The mixture A₅B₂C₂ in a three-dimensional trap, with Gaussian forces

Five bosons A of mass 4, two bosons B of mass 6 and two bosons C of mass 1 move in ℝ³, each with p²/2m + ½mx² (ħ = ω = 1). A pair at distance r has V = −exp(−r²) for AA, V = −exp(−r²) for AB, V = 2 exp(−r²) for AC, V = exp(−r²) for BB, V = −exp(−r²) for BC and V = −0.5 exp(−r²) for CC. E is the ground-state energy.

Bounds, including those on the pairs' levels, are rounded outwards (lower ones down, upper ones up). The gap and percentages come from the printed numbers.

The total mass is 20 + 12 + 2 = 34. Post's identity makes H − 3/2 a sum of pair terms ½wp² + ½kr² + V, with k = mm′/34 and w = (m + m′)²/(34mm′). Bazley's projection certifies their levels.
pair | number | k | w | √(wk) | first order | level ≥
AA | 10 | 8/17 | 2/17 | 0.23529 | 0.3529 − 0.5443 | −0.2781
AB | 10 | 12/17 | 25/204 | 0.2941 | 0.4412 − 0.5931 | −0.2170
AC | 10 | 2/17 | 25/136 | 0.14706 | 0.2206 + 0.5926 | 0.4497
BB | 1 | 18/17 | 2/17 | 0.3529 | 0.5294 + 0.6495 | 1.1069
BC | 4 | 3/17 | 49/204 | 0.20588 | 0.3088 − 0.3136 | −0.1241
CC | 1 | 1/34 | 2/17 | 0.05882 | 0.0882 − 0.0962 | −0.0910
So E ≥ 1.5 − 10 × 0.2781 − 10 × 0.2170 + 10 × 0.4497 + 1.1069 − 4 × 0.1241 − 0.0910 = 1.5655.

The internal kinetic energy of A₅, B₂ and C₂ can be reshared, since any normalized mix of pᵢ − P/N, pⱼ − P′/N′ and two species' relative momentum is conjugate to r, with P and P′ their total momenta. A share s from N bosons of total mass M gives like pairs w = 4s/M, and n unlike pairs √w = Σ√(s(N − 1)²/Mn) + √((M + M′)²/34MM′n). A gives 0.665 (was 10/17) to AA, 0.321 (was 6/17) to AB and 0.014 (was 1/17) to AC; B gives 0.847 (was 10/17) to AB, 0.025 (was 6/17) to BB and 0.128 (was 1/17) to BC; C gives 0.189 (was 10/17) to AC, 0.674 (was 6/17) to BC and 0.137 (was 1/17) to CC (1.0 s to optimize).
pair | w, rounded down | √(wk) | first order | level ≥
AA | 0.665 × 1/5 ≥ 0.13300 | 0.2502 | 0.3753 − 0.5276 | −0.2380
AB | [√(0.321 × 2/25) + √(0.847 × 1/120) + √(16/1275)]² ≥ 0.12693 | 0.2993 | 0.4490 − 0.5885 | −0.2045
AC | [√(0.014 × 2/25) + √(0.189 × 1/20) + √(121/3400)]² ≥ 0.10196 | 0.1095 | 0.1643 + 0.7454 | 0.4047
BB | 0.025 × 1/3 ≥ 0.0083333 | 0.09393 | 0.1409 + 0.8803 | 0.9165
BC | [√(0.128 × 1/48) + √(0.674 × 1/8) + √(49/816)]² ≥ 0.34450 | 0.24656 | 0.3698 − 0.2694 | 0.0026
CC | 0.137 × 2 ≥ 0.27400 | 0.08977 | 0.1347 − 0.0613 | 0.0345
Now E ≥ 1.5 − 10 × 0.2380 − 10 × 0.2045 + 10 × 0.4047 + 0.9165 + 4 × 0.0026 + 0.0345 = 2.0834.

From above take exp(−½Σar²), with a = 0.87 for AA, 1.14 for AB, 0.00087 for AC, 0.724 for BB, 0.201 for BC and 0.0673 for CC. A pair has ⟨r²⟩ = (3/2)R and ⟨exp(−r²)⟩ = (1 + R)^(−3/2), where R is its resistance in a network of conductances a. Modes within A have stiffness 5 × 0.87 + 2 × 1.14 + 2 × 0.00087 = 6.63174, within B have stiffness 5 × 1.14 + 2 × 0.724 + 2 × 0.201 = 7.55 and within C have stiffness 5 × 0.00087 + 2 × 0.201 + 2 × 0.0673 = 0.54095. Energies are rounded up.
pair | R | (3/4)a(1/m + 1/m′) | (3/4)kR | ⟨V⟩ | all such pairs
AA | 2/6.63174 ≈ 0.3016 | 0.3263 | 0.1065 | −0.6734 | −2.4060
AB | (4/5)/6.63174 + (1/2)/7.55 + 1/11.41 ≈ 0.2745 | 0.3563 | 0.1454 | −0.6950 | −1.9330
AC | (4/5)/6.63174 + (1/2)/0.54095 + 1/0.7597 ≈ 2.361 | 0.0009 | 0.2084 | 0.3246 | 5.3390
BB | 2/7.55 ≈ 0.2649 | 0.1810 | 0.2104 | 0.7030 | 1.0944
BC | (1/2)/7.55 + (1/2)/0.54095 + 1/0.8127 ≈ 2.221 | 0.1759 | 0.2940 | −0.1729 | 1.1880
CC | 2/0.54095 ≈ 3.697 | 0.1010 | 0.0816 | −0.0491 | 0.1335
With the centre of mass, E ≤ 4.9159.

So 2.0834 ≤ E ≤ 4.9159. The gap 2.8325 is 15% of the trial state's Σ|⟨V⟩| = 18.4, and resharing closed 15% of Post's. Gaussians of the unrounded widths overshoot the reshared levels by totals of 0.0186 for AA, 0.0169 for AB, 1.6069 for AC, 0.0205 for BB, 0.9393 for BC and 0.0536 for CC, leaving 0.1767 for the trial state's extra kinetic energy and rounding. Attraction wins, as E is below the free 13.5. Without the trap this state has internal energy −2.655 or less, so some of the atoms bind by themselves.

Changing only AB gives:
V for AB | A's share to AB | Post | reshared | upper
exp(−r²) | 0.045 | 13.086 | 14.225 | 16.915
−0.5 exp(−r²) | 0.247 | 4.999 | 5.535 | 8.306
−2 exp(−r²) | 0.438 | −5.844 | −5.177 | −2.267